A rank-one comparison for the transverse-field Ising model on a graph of six sites and seven bonds

Each site has a spin ½ with Pauli matrices X, Y, Z, and a string is a product of these. Enclose the lowest eigenvalue E₀ of
  (a) H = −2Z₁Z₂ − 2Z₁Z₃ − 2Z₂Z₄ − 2Z₃Z₅ − Z₄Z₅ − Z₄Z₆ − Z₅Z₆ − 4X₁ − 5X₂ − 5X₃ − 4X₄ − 4X₅ − 4X₆
  (b) H = 2Z₁Z₂ + 2Z₁Z₃ + 2Z₂Z₄ + 2Z₃Z₅ + Z₄Z₅ + Z₄Z₆ + Z₅Z₆ − 3X₁ − 3X₂ − 3X₃ − 3X₄ − 3X₅ − 3X₆
  (c) H = −Z₁Z₂ − Z₁Z₃ − Z₂Z₄ − Z₃Z₅ − Z₄Z₅ − Z₄Z₆ − Z₅Z₆ − 3X₁ − 3X₂ − 3X₃ − 3X₄ − 3X₅ − 3X₆

Bounds, including intermediate ones, are rounded outwards (lower ones down, upper ones up). Percentages come from the rounded numbers as printed.

(a) Write H = T + V, with T the field. Flipping all spins changes neither. In the Z basis and in binary order from all up, with the first spin kept up, V = −11, −7, −3, −3, −3, −3, 1, −3, −3, 1, −3, −3, 5, 5, 1, −3, −3, 1, 5, 5, −3, −3, 1, −3, 5, 9, 5, 5, 5, 5, 1, −3. Adding the two minima gives E₀ ≥ −26 − 11 = −37.

By Perron–Frobenius the ground state is even under that flip, and an even excitation of T's ground state φ reverses at least two X's. In the even sector, T's lowest level is −26 and its next is Δ = 2(4 + 4) = 16 higher, so there T ≥ −10 − 16|φ⟩⟨φ|. With D = V + 17.34, this gives H + 27.34 ≥ D − Δ|φ⟩⟨φ|. As D is positive, the right side is nonnegative just when ⟨φ|D⁻¹|φ⟩ ≤ 1/Δ, and φ weights all configurations equally. Counting equal values of V together, 32⟨φ|D⁻¹|φ⟩ is
  1/6.34 + 1/10.34 + 14/14.34 + 6/18.34 + 9/22.34 + 1/26.34 ≤ 1.9988 ≤ 32/16,
which proves E₀ ≥ −27.34.

For an upper bound, start from the state with X₁ = X₂ = X₃ = X₄ = X₅ = X₆ = 1. With c = cos θ and s = sin θ, U = exp(iθG/2) has U†PU = cP + i·sPG if P anticommutes with G. Apply U in turn for
  G = Y₃Z₅, c₁ = 40/41, s₁ = 9/41
  G = Y₁Z₃, c₂ = 40/41, s₂ = 9/41
  G = Z₁Y₂, c₃ = 40/41, s₃ = 9/41
  G = Z₂Y₄, c₄ = 40/41, s₄ = 9/41
Only products of the fixed strings have nonzero means in the starting state, so ⟨Z₁Z₂⟩ = s₃ = 9/41, ⟨Z₁Z₃⟩ = s₂ = 9/41, ⟨Z₂Z₄⟩ = s₄ = 9/41, ⟨Z₃Z₅⟩ = s₁ = 9/41, ⟨Z₄Z₅⟩ = s₁s₂s₃s₄ = 6561/2825761, ⟨Z₄Z₆⟩ = ⟨Z₅Z₆⟩ = 0, ⟨X₁⟩ = c₂c₃ = 1600/1681, ⟨X₂⟩ = c₃c₄ = 1600/1681, ⟨X₃⟩ = c₁c₂ = 1600/1681, ⟨X₄⟩ = c₄ = 40/41, ⟨X₅⟩ = c₁ = 40/41, ⟨X₆⟩ = 1. This gives ⟨H⟩ = −2·(9/41) − 2·(9/41) − 2·(9/41) − 2·(9/41) − 6561/2825761 − 4·(1600/1681) − 5·(1600/1681) − 5·(1600/1681) − 4·(40/41) − 4·(40/41) − 4 ≤ −26.8886.

Hence −27.34 ≤ E₀ ≤ −26.8886, a gap of 51% of the trial energy's depth below the lowest level of the field alone (at −26). Numerically (uncertified) E₀ ≈ −27.1291, so the upper bound has 53% of the slack.

(b) Now V = 11, 7, 3, 3, 3, 3, −1, 3, 3, −1, 3, 3, −5, −5, −1, 3, 3, −1, −5, −5, 3, 3, −1, 3, −5, −9, −5, −5, −5, −5, −1, 3. Adding the two minima gives E₀ ≥ −18 − 9 = −27.

In the even sector, T's lowest level is −18 and its next is Δ = 2(3 + 3) = 12 higher, so there T ≥ −6 − 12|φ⟩⟨φ|. With D = V + 13.63, this gives H + 19.63 ≥ D − Δ|φ⟩⟨φ|. Then 32⟨φ|D⁻¹|φ⟩ is
  1/4.63 + 9/8.63 + 6/12.63 + 14/16.63 + 1/20.63 + 1/24.63 ≤ 2.6649 ≤ 32/12,
which proves E₀ ≥ −19.63.

For an upper bound, start from the state with X₁ = X₂ = X₃ = X₄ = X₅ = X₆ = 1. Apply U in turn for
  G = Y₃Z₅, c₁ = 24/25, s₁ = −7/25
  G = Y₁Z₃, c₂ = 24/25, s₂ = −7/25
  G = Z₁Y₂, c₃ = 24/25, s₃ = −7/25
  G = Z₂Y₄, c₄ = 24/25, s₄ = −7/25
Then ⟨Z₁Z₂⟩ = s₃ = −7/25, ⟨Z₁Z₃⟩ = s₂ = −7/25, ⟨Z₂Z₄⟩ = s₄ = −7/25, ⟨Z₃Z₅⟩ = s₁ = −7/25, ⟨Z₄Z₅⟩ = s₁s₂s₃s₄ = 2401/390625, ⟨Z₄Z₆⟩ = ⟨Z₅Z₆⟩ = 0, ⟨X₁⟩ = c₂c₃ = 576/625, ⟨X₂⟩ = c₃c₄ = 576/625, ⟨X₃⟩ = c₁c₂ = 576/625, ⟨X₄⟩ = c₄ = 24/25, ⟨X₅⟩ = c₁ = 24/25, ⟨X₆⟩ = 1. This gives ⟨H⟩ = 2·(−7/25) + 2·(−7/25) + 2·(−7/25) + 2·(−7/25) + 2401/390625 − 3·(576/625) − 3·(576/625) − 3·(576/625) − 3·(24/25) − 3·(24/25) − 3 ≤ −19.2882.

Hence −19.63 ≤ E₀ ≤ −19.2882, a gap of 27% of the trial energy's depth below the lowest level of the field alone (at −18). Numerically E₀ ≈ −19.5422, so the upper bound has 74% of the slack.

(c) Now V = −7, −3, −1, −1, −1, −1, 1, −3, −3, 1, −1, −1, 3, 3, 1, −3, −3, 1, 3, 3, −1, −1, 1, −3, 1, 5, 3, 3, 3, 3, 1, −3. Adding the two minima gives E₀ ≥ −18 − 7 = −25.

In the even sector, T's lowest level is −18 and its next is Δ = 2(3 + 3) = 12 higher, so there T ≥ −6 − 12|φ⟩⟨φ|. With D = V + 12.67, this gives H + 18.67 ≥ D − Δ|φ⟩⟨φ|. Then 32⟨φ|D⁻¹|φ⟩ is
  1/5.67 + 7/9.67 + 8/11.67 + 7/13.67 + 8/15.67 + 1/17.67 ≤ 2.6650 ≤ 32/12,
which proves E₀ ≥ −18.67.

For an upper bound, take these blocks side by side (unnormalized, with Z = 1 on ↑):
  6|↑↑↑⟩ + 5|↑↑↓⟩ + 5|↑↓↑⟩ + 4|↑↓↓⟩ + 4|↓↑↑⟩ + 5|↓↑↓⟩ + 5|↓↓↑⟩ + 6|↓↓↓⟩ on sites 1, 2 and 3, with ⟨X₁⟩ = 49/51, ⟨X₂⟩ = ⟨X₃⟩ = 50/51, ⟨Z₂⟩ = ⟨Z₃⟩ = 0, ⟨Z₁Z₂⟩ = ⟨Z₁Z₃⟩ = 10/51
  3|↑↑↑⟩ + 2|↑↑↓⟩ + 2|↑↓↑⟩ + 2|↑↓↓⟩ + 2|↓↑↑⟩ + 2|↓↑↓⟩ + 2|↓↓↑⟩ + 3|↓↓↓⟩ on sites 4, 5 and 6, with ⟨X₄⟩ = ⟨X₅⟩ = ⟨X₆⟩ = 20/21, ⟨Z₄⟩ = ⟨Z₅⟩ = 0, ⟨Z₄Z₅⟩ = ⟨Z₄Z₆⟩ = ⟨Z₅Z₆⟩ = 5/21
A term's mean is the product of its parts' means in the blocks. This gives ⟨H⟩ = −10/51 − 10/51 − 5/21 − 5/21 − 5/21 − 3·(49/51) − 3·(50/51) − 3·(50/51) − 3·(20/21) − 3·(20/21) − 3·(20/21) = −6584/357 ≤ −18.4425.

Hence −18.67 ≤ E₀ ≤ −18.4425, a gap of 51% of the trial energy's depth below the lowest level of the field alone (at −18). Numerically E₀ ≈ −18.6370, so the upper bound has 85% of the slack.